Nine particles with a nuclear force without exchange: the lowest level of each permutation symmetry

Nine particles of equal mass move in the three-dimensional continuum at zero total momentum, with H = Σpᵢ²/2m + Σv(rᵢⱼ) over 36 pairs and v(r) = −32 exp(−(r/2)²). Units are MeV and fm, with ħ²/m = 41.47. Functions of their positions are sorted by Young diagrams, from the symmetric [9] to the antisymmetric [1,1,1,1,1,1,1,1,1]. Bound the bottom E of the spectrum for each diagram with at most four columns (as spin and isospin require of nucleons) and at most four rows. Which orderings follow?

Bounds are rounded outwards (lower ones down, upper ones up). Gaps come from the printed numbers.

Pairs. At zero total momentum H is the sum over pairs of ap² + v with a = 82.94/9 (Hall–Post), so an even pair is above that operator's lowest even level, and an odd pair above its lowest odd one (0 if there is none). These are at least −10.86 and −0.93. On average, even pairs outnumber odd ones by the diagram's content, Σ(column − row).
Stars. H is also half the sum, over each choice of a central particle, of the others moving independently around it in ap² + v with a = 41.47/8 (Lévy-Leblond). They must fill its levels as if each column of the diagram were one kind of fermion. Let Fₙ be the sum of the lowest n states; labels such as 1p count the levels within a partial wave. A column of length n then contributes [(9 − n)Fₙ + nFₙ₋₁]/2. The lowest states are at or above −15.23 (1s) and −6.08 (1p ×3).
diagram | content | even, odd pairs | pairs: E ≥
[4,4,1] | 6 | 21, 15 | −242.1
[4,3,2] | 3 | 19.5, 16.5 | −227.2
[4,3,1,1] | 1 | 18.5, 17.5 | −217.2
[4,2,2,1] | −1 | 17.5, 18.5 | −207.3
[3,3,3] | 0 | 18, 18 | −212.3
[3,3,2,1] | −3 | 16.5, 19.5 | −197.4
[3,2,2,2] | −6 | 15, 21 | −182.5
Stars beat pairs for none of these; for [3,2,2,2] they give 5 F₄ + 4 F₃ + 4 F₁ ≥ −337.9.

Upper bounds come from one determinant for each column, a product that has exactly that symmetry because the columns fill nested sets of oscillator orbitals, the lowest being exp(−r²/2s), filled in the order x, y, z, xx, xy, xz, yy, …. With Q quanta, their internal kinetic energy is 41.47(Q + 12)/2s, and their potential energy is a sum of Talmi integrals Iₖ, the means of v in the densities r²ᵏ exp(−r²/2s). As v is concave in r², any tangent α + λr² lies above it, and that solvable problem bounds E from the same side (envelope theory). The gap to the best lower bound is relative to the size of the lower bound.
diagram | Q | ⟨V⟩ | s | E ≤ | envelope: E ≤ | gap
[4,4,1] | 5 | (75/4)I₀ + 12I₁ + (21/4)I₂ | 1.09 | −155.1 | −52.2 | 36%
[4,3,2] | 5 | (35/2)I₀ + (29/2)I₁ + 4I₂ | 1.08 | −152.5 | −52.2 | 33%
[4,3,1,1] | 5 | (67/4)I₀ + 16I₁ + (13/4)I₂ | 1.07 | −151.0 | −52.2 | 30%
[4,2,2,1] | 5 | 16I₀ + (35/2)I₁ + (5/2)I₂ | 1.07 | −149.4 | −52.2 | 28%
[3,3,3] | 6 | 15I₀ + 15I₁ + 6I₂ | 1.15 | −111.6 | −3.9 | 47%
[3,3,2,1] | 6 | (55/4)I₀ + (35/2)I₁ + (19/4)I₂ | 1.15 | −108.9 | −3.9 | 45%
[3,2,2,2] | 6 | (51/4)I₀ + (39/2)I₁ + (15/4)I₂ | 1.14 | −106.7 | −3.9 | 42%

What follows. The bounds order 0 of the 21 pairs of diagrams.